A strict-correlation bound on the ground state of four electrons hopping on 5 sites in a row

A finite lattice model has four spin-½ electrons, at most two per site. The sites are at A 0, B 1, C 2, D 3, E 4. The softened Coulomb pair energy 180/(r + 1) is rounded to w = 90, 60, 45, 36 at distances r = 1, 2, 3, 4. A pair on one site has w = 180. A trap 4r² around C gives the rounded site energies v = A 16, B 4, C 0, D 4, E 16. With n_i counting the particles on site i, the Hamiltonian is Ĥ = T + Σ v_i n_i + W, where W is the total repulsion and T hops with amplitude −t = −30 along the bonds AB, BC, CD, DE. E₀ is its lowest eigenvalue.

Bounds are rounded outwards (lower ones down, upper ones up). Gaps come from the printed numbers.

The pair energies are
    A   B   C   D   E
A 180  90  60  45  36
B     180  90  60  45
C         180  90  60
D             180  90
E                 180

Upper bounds. Without hopping, the best configuration (list of occupied sites) is ABDE, with repulsion 90 + 45 + 36 + 60 + 45 + 90 = 366 and site energy 40, so E₀ ≤ 406. A trial vector from diagonalizing 100 states of least |S_z| gives E₀ ≤ 308.88, with ⟨n⟩ = A 0.95, B 0.80, C 0.49, D 0.80, E 0.95 (rounding makes them total 3.99). Gaps are relative to the 97.12 that hopping gains.

Lower bounds. For any potential u, Ĥ = (T + Σ (v_i + u_i) n_i) + (W − Σ u_i n_i). The first part describes free fermions, and is at least the sum of its lowest filled levels, which are rounded down here. The second is classical, and is at least its minimum over the 45 configurations.
1. Take u = 0. The filled levels sum to −2·47.79 − 2·20.60 = −136.78. The classical minimum is 366, at ABDE. So E₀ ≥ 229.22 (gap 82%).
2. Take u = −v, which leaves bare hopping. The filled levels sum to −2·51.97 − 2·30.00 = −163.94. The classical minimum is 366 + 40 = 406, at ABDE. So E₀ ≥ 242.06 (gap 69%).
3. Take the mean field of the trial occupations, Σ_{j≠i} w_ij ⟨n_j⟩ + 90⟨n_i⟩, rounded and shifted: u = (0, 35, 45, 35, 0). The filled levels sum to −2·17.14 − 2·4.63 = −43.54. The classical minimum is 366 − 70 = 296, at ABDE. So E₀ ≥ 252.46 (gap 58%).
4. Maximize over u, which is Kohn–Sham theory with the strictly correlated functional, and round: u = (0, 31, 46, 31, 0). The filled levels sum to −2·18.73 − 2·5.97 = −49.40. The classical minimum is 381 − 77 = 304, at ABCE (tied with ABDE and ACDE). So E₀ ≥ 254.60 (gap 56%).

Before u is rounded, mixtures of the free ground states and of the classical minima share one density, A 1.00, B 0.80, C 0.39, D 0.80, E 1.00 (uncertified; rounding makes them total 3.99). The determinant of the filled levels is itself a trial state, with energy at most 338.0. The gap of 54.28 has two sources: the trial vector lies 21.61 above step 4's sum of levels and 32.67 above its classical minimum. Eight of the vector's likeliest configurations are
configuration | repulsion W | Σu | W − Σu above its minimum | probability
ABDE | 90 + 45 + 36 + 60 + 45 + 90 = 366 | 62 | 0 | 0.337
ABCE | 90 + 60 + 36 + 90 + 45 + 60 = 381 | 77 | 0 | 0.134
ACDE | 60 + 45 + 36 + 90 + 60 + 90 = 381 | 77 | 0 | 0.134
ABDD | 90 + 45 + 45 + 60 + 60 + 180 = 480 | 93 | 83 | 0.045
BBDE | 180 + 60 + 45 + 60 + 45 + 90 = 480 | 93 | 83 | 0.045
AADE | 180 + 45 + 36 + 45 + 36 + 90 = 432 | 31 | 97 | 0.039
ABEE | 90 + 36 + 36 + 45 + 45 + 180 = 432 | 31 | 97 | 0.039
ABCD | 90 + 60 + 45 + 90 + 60 + 90 = 435 | 108 | 23 | 0.039

Changing the hopping, with u optimized anew and each gap relative to that hopping's gain:
t | E₀ ≥, with u = 0 | E₀ ≥, best u | E₀ ≤ | gap
2 | 370.3 | 397.38 | 404.96 | 729%
5 | 358.8 | 383.06 | 400.32 | 304%
20 | 282.9 | 306.44 | 352.17 | 85%
30 | 229.2 | 254.60 | 308.88 | 56%
50 | 120.7 | 150.69 | 212.00 | 32%
200 | −697.9 | −655.66 | −588.67 | 6.7%